Shifting the density of five strictly correlated atoms on 10 sites of a simple cubic lattice

A finite lattice model has five atoms, at most one per site. The sites are A (0,0,0), B (0,0,1), C (3,0,0), D (3,1,0), E (2,1,1), F (3,1,1), G (2,1,2), H (3,1,2), J (3,2,2), K (4,2,2). The soft-core pair energy 200/(1 + r⁶/64) is rounded to w = 197, 178, 141, 100, 68, 46, 22, 16, 12, 9, 5, 3, 1, 1 at squared distances r² = 1, 2, 3, 4, 5, 6, 8, 9, 10, 11, 14, 17, 21, 24. For 0 ≤ x ≤ 0.8 the mean occupations are ρ = A 1 − x, B 0.7, C 0.4, D 0.5, E 0.5, F 0.1 + x, G 0.9 − x, H 0.4, J 0.2 + x, K 0.3. A plan is a mixture of configurations (lists of occupied sites) with these means, and V(x) is the least mean repulsion of any plan.

The pair energies are
    B  C   D   E   F   G   H   J   K
A 197 16  12  46   9  16   5   3   1
B     12   9  68  12  46   9   5   1
C        197 141 178  46  68  22  16
D            178 197  68 100  68  46
E                197 197 178 141  46
F                    178 197 178 141
G                        197 178  68
H                            197 178
J                                197

Lower bounds. For a potential u on the sites, let c be the least of repulsion minus summed u over the 252 configurations. Averaging over a plan gives V(x) ≥ c + Σ u_i ρ_i(x), a line of slope u_F + u_J − u_A − u_G. Each u below is optimal at the stated x, and a configuration that attains c is in brackets.
1. At x = 0, u = (120, 168, 150, 211, 433, 355, 323, 270, 213, 0) has c = 651 − 1084 = −433 (ABCEJ) and Σuρ = 1096.4 + 125x, so V ≥ 663.4 + 125x.
2. At x = 0.8, u = (0, 23, 298, 392, 544, 631, 426, 468, 497, 326) has c = 931 − 1970 = −1039 (ACEFJ) and Σuρ = 1434.2 + 702x, so V ≥ 395.2 + 702x.
3. Lines 1 and 2 cross at x ≈ 0.46, where u = (0, 48, 70, 155, 321, 358, 249, 273, 216, 40) has c = 747 − 834 = −87 (ABDFH) and Σuρ = 723.9 + 325x, so V ≥ 636.9 + 325x.
4. Lines 1 and 3 cross at x ≈ 0.13, where u = (0, 48, 54, 138, 309, 342, 254, 262, 200, 19) has c = 747 − 790 = −43 (ABDFH) and Σuρ = 692 + 288x, so V ≥ 649 + 288x.
5. Lines 2 and 3 cross at x ≈ 0.64, where u = (0, 23, 98, 192, 358, 413, 240, 282, 282, 108) has c = 690 − 910 = −220 (ABDFJ) and Σuρ = 789.2 + 455x, so V ≥ 569.2 + 455x.
6. Lines 1 and 4 cross at x ≈ 0.09, where u = (101, 149, 150, 211, 414, 355, 304, 270, 213, 0) has c = 651 − 1027 = −376 (ABCEJ) and Σuρ = 1037.5 + 163x, so V ≥ 661.5 + 163x.
7. Lines 3 and 4 cross at x ≈ 0.33, where u = (0, 48, 65, 149, 320, 353, 254, 273, 211, 30) has c = 747 − 823 = −76 (ABDFH) and Σuρ = 718.4 + 310x, so V ≥ 642.4 + 310x.
8. Lines 3 and 5 cross at x ≈ 0.52, where u = (0, 32, 98, 192, 358, 395, 249, 282, 282, 90) has c = 690 − 901 = −211 (ABDFJ) and Σuρ = 796.4 + 428x, so V ≥ 585.4 + 428x.
9. Lines 2 and 5 cross at x ≈ 0.70, where u = (0, 23, 287, 381, 544, 620, 426, 468, 486, 315) has c = 931 − 1937 = −1006 (ACEFJ) and Σuρ = 1417.7 + 680x, so V ≥ 411.7 + 680x.
10. Lines 3 and 7 cross at x ≈ 0.37, where u = (0, 48, 66, 151, 321, 358, 253, 277, 216, 40) has c = 747 − 834 = −87 (ABDFH) and Σuρ = 725.5 + 321x, so V ≥ 638.5 + 321x.
11. Lines 7 and 10 cross at x ≈ 0.35, where u = (0, 48, 65, 150, 321, 357, 254, 277, 215, 38) has c = 747 − 832 = −85 (ABDFH) and Σuρ = 724.6 + 318x, so V ≥ 639.6 + 318x.

Upper bounds. At both ends, and wherever the highest line changes, a plan attains it:
x = 0: 0.4 ABDGH + 0.3 ACEGK + 0.1 ABCEJ + 0.1 ABDGJ + 0.1 ABEFG costs 0.4·659 + 0.3·593 + 0.1·651 + 0.1·602 + 0.1·966 = 663.4.
Lines 1 and 6, x = 1.9/38 = 0.05: 0.4 ABDGH + 0.25 ACEGK + 0.1 ABEFJ + 0.05 ABCEJ + 0.05 ABDFG + 0.05 ABDGJ + 0.05 ACEGJ + 0.05 BCEGK costs 0.4·659 + 0.25·593 + 0.1·856 + 0.05·651 + 0.05·744 + 0.05·602 + 0.05·806 + 0.05·641 = 669.65.
Lines 6 and 4, x = 12.5/125 = 0.1: 0.4 ABDGH + 0.3 ACEGK + 0.2 ABEFJ + 0.1 BCDGJ costs 0.4·659 + 0.3·593 + 0.2·856 + 0.1·651 = 677.8.
Lines 4 and 7, x = 6.6/22 = 0.3: 0.3 ACEGK + 0.2 ABDHJ + 0.2 ABEFH + 0.2 BDFGJ + 0.1 BCDGJ costs 0.3·593 + 0.2·605 + 0.2·918 + 0.2·939 + 0.1·651 = 735.4.
Lines 7 and 11, x = 2.8/8 = 0.35: 0.3 ACEGK + 0.25 BDFGJ + 0.15 ABDHJ + 0.1 ABDFH + 0.1 BCEHJ + 0.05 ABEFH + 0.05 ABEFJ costs 0.3·593 + 0.25·939 + 0.15·605 + 0.1·747 + 0.1·841 + 0.05·918 + 0.05·856 = 750.9.
Lines 11 and 10, x = 1.1/3 = 11/30: 4/15 ACEGK + 7/30 BDFGJ + 2/15 ABDFH + 2/15 BCEHJ + 0.1 ABDHJ + 1/15 ABEFJ + 1/30 ABFHJ + 1/30 ADEGK costs (4/15)·593 + (7/30)·939 + (2/15)·747 + (2/15)·841 + 0.1·605 + (1/15)·856 + (1/30)·812 + (1/30)·678 = 756.2.
Lines 10 and 3, x = 1.6/4 = 0.4: 0.2 ACEGK + 0.2 BDFGJ + 0.1 ABDFH + 0.1 ABDHJ + 0.1 ABEFJ + 0.1 ADEGK + 0.1 BCEHJ + 0.1 BCFHJ costs 0.2·593 + 0.2·939 + 0.1·747 + 0.1·605 + 0.1·856 + 0.1·678 + 0.1·841 + 0.1·878 = 766.9.
Lines 3 and 8, x = 51.5/103 = 0.5: 0.3 ADEGK + 0.3 BCFHJ + 0.1 ABDFJ + 0.1 ABEFJ + 0.1 BCEHJ + 0.1 BDFGJ costs 0.3·678 + 0.3·878 + 0.1·690 + 0.1·856 + 0.1·841 + 0.1·939 = 799.4.
Lines 8 and 5, x = 16.2/27 = 0.6: 0.2 ADEGK + 0.2 BCFHJ + 0.2 BDFHJ + 0.1 ABEFJ + 0.1 ADFGJ + 0.1 BCEFJ + 0.1 BCEJK costs 0.2·678 + 0.2·878 + 0.2·972 + 0.1·856 + 0.1·907 + 0.1·954 + 0.1·649 = 842.2.
Lines 5 and 9, x = 157.5/225 = 0.7: 0.4 BDFHJ + 0.2 BCEJK + 0.1 ACEFJ + 0.1 ADFGJ + 0.1 AEFGK + 0.1 BCEFJ costs 0.4·972 + 0.2·649 + 0.1·931 + 0.1·907 + 0.1·899 + 0.1·954 = 887.7.
Lines 9 and 2, x = 16.5/22 = 0.75: 0.4 BDFHJ + 0.2 BCEFJ + 0.1 AEFJK + 0.1 BCEJK + 0.05 ACEFJ + 0.05 ADFGJ + 0.05 ADFGK + 0.05 CEGJK costs 0.4·972 + 0.2·954 + 0.1·959 + 0.1·649 + 0.05·931 + 0.05·907 + 0.05·736 + 0.05·1052 = 921.7.
x = 0.8: 0.4 BDFHJ + 0.2 BCEFJ + 0.1 ADFGJ + 0.1 AEFJK + 0.1 BCEJK + 0.1 CEFJK costs 0.4·972 + 0.2·954 + 0.1·907 + 0.1·959 + 0.1·649 + 0.1·1257 = 956.8.
Mixing neighbouring plans attains it in between, so V is exact throughout. Its greatest sag below its end-to-end chord is 47.38, and relative to that the largest gap was 140% with 2 lines, 33% with 3 or 4, 4.5% with 5 to 7, 2.1% with 8, 0.28% with 9 and 0.077% with 10.

At a kink two potentials are optimal, so their difference stops a combination of counts n from fluctuating:
x | slope | in every optimal plan
0.05 | 125 → 163 | n(ABEG) = 3
0.1 | 163 → 288 | 120n(K) + 93n(H) + 88n(FJ) + 51n(G) + 28n(D) + 5n(C) − 4n(E) = 172, and also n(ABC) = 2
0.3 | 288 → 310 | n(ABG) = 2
0.35 | 310 → 318 | 8n(K) + 4n(FHJ) + n(DE) = 9
11/30 | 318 → 321 | 2n(K) + n(CDFJ) − n(G) = 2
0.4 | 321 → 325 | n(CD) − n(GH) = 0
0.5 | 325 → 428 | 29n(J) + 13n(K) − 9n(C) − 28n(H) − 37n(AG) − 53n(B) = −61, and also n(JK) = 1
0.6 | 428 → 455 | 2n(FK) − n(BG) = 1
0.7 | 455 → 680 | 7n(FK) + 6n(J) + n(CD) − 62n(AB) = −48, and also n(AB) = 1
0.75 | 680 → 702 | n(CDFJK) = 3
For any bias b between 455 and 680, V(x) − bx is least at x = 0.7.